The band edge of a layered potential

(a) A particle on the line has H = −d²/dx² + V (ħ²/2m = 1). V is periodic, and each period has layers of widths w = (1, 1, 1/2) and heights h = (0, 2, 8). Enclose the bottom E₀ of the spectrum.
(b) As in (a), with h = (0, 16, 8).

Bounds are rounded outwards (lower ones down, upper ones up), the free gap is rounded down, and the rank-one test's sum is rounded up. Percentages come from the rounded numbers as printed.

(a) The bottom belongs to a periodic function, and H ≥ V + W′ − W² for any W. The mean of V is μ = (2 + 4)/(5/2) = 12/5, an upper bound. With W′ = μ − V, W passes the interfaces at 0, 12/5, 14/5, 0 plus a constant, so centring it gives E₀ ≥ 12/5 − (7/5)² = 11/25 = 0.44.

On one period −d²/dx² ≥ Δ(1 − |1⟩⟨1|), with Δ ≤ 4π²/(Σw)², the free gap, and |1⟩ the normalized constant. By Cauchy–Schwarz, H ≥ E if E < Δ and Σw/(h + Δ − E) ≤ Σw/Δ. Here 16π²/25 > 25/4 = Δ, and E = 3/2 passes the rank-one test: 4/19 + 4/27 + 2/51 ≤ 0.3979 ≤ 2/5. So E₀ ≥ 3/2 = 1.5.

For an upper bound let g be periodic with mean zero and g″ = V − μ, so that ∫Vg = −∫g′². At depth t in each layer, the first-order correction is
  g = −1/4 + 9t/5 − 6t²/5: ∫g′² = 21/25, ∫g² = 201/2000
  g = 7/20 − 3t/5 − t²/5: ∫g′² = 49/75, ∫g² = 323/6000
  g = −9/20 − t + 14t²/5: ∫g′² = 61/150, ∫g² = 1343/12000
In all ∫g′² = 19/10, ∫g² = 213/800 and ∫(V − μ)g² = 91/250. So 1 + (3/4)g gives E₀ ≤ 12/5 + (−57/32 + 819/4000)/(5/2 + 1917/12800) < 1.806.

So 1.500 ≤ E₀ ≤ 1.806, a gap of 50% of the depth below V's mean (0.612). Numerically (uncertified) E₀ ≈ 1.7877. On the same scale the lower bounds 0.440 and 1.500 miss it by 220% and 47%, and the upper bounds 2.400 and 1.806 by 100% and 3.0%.

(b) The mean of V is μ = (16 + 4)/(5/2) = 8, an upper bound. With W′ = μ − V, W passes the interfaces at 0, 8, 0, 0 plus a constant, so centring it gives E₀ ≥ 8 − 4² = −8, no better than min V.

Here 16π²/25 > 25/4 = Δ, and E = 14/5 passes the rank-one test: 20/69 + 20/389 + 10/229 ≤ 0.385 ≤ 2/5. So E₀ ≥ 14/5 = 2.8.

At depth t in each layer, the first-order correction is
  g = 4/5 + 16t/5 − 4t²: ∫g′² = 448/75, ∫g² = 32/25
  g = 4t² − 24t/5: ∫g′² = 448/75, ∫g² = 32/25
  g = 16t/5 − 4/5: ∫g′² = 128/25, ∫g² = 8/75
In all ∫g′² = 256/15, ∫g² = 8/3 and ∫(V − μ)g² = 0. So 1 + (1/2)g gives E₀ ≤ 8 + (−64/5)/(5/2 + 2/3) = 376/95 < 3.96.

So 2.80 ≤ E₀ ≤ 3.96, a gap of 27% of the depth below V's mean (4.34). Numerically (uncertified) E₀ ≈ 3.659. On the same scale the lower bounds −8.00 and 2.80 miss it by 269% and 20%, and the upper bounds 8.00 and 3.96 by 100% and 6.9%.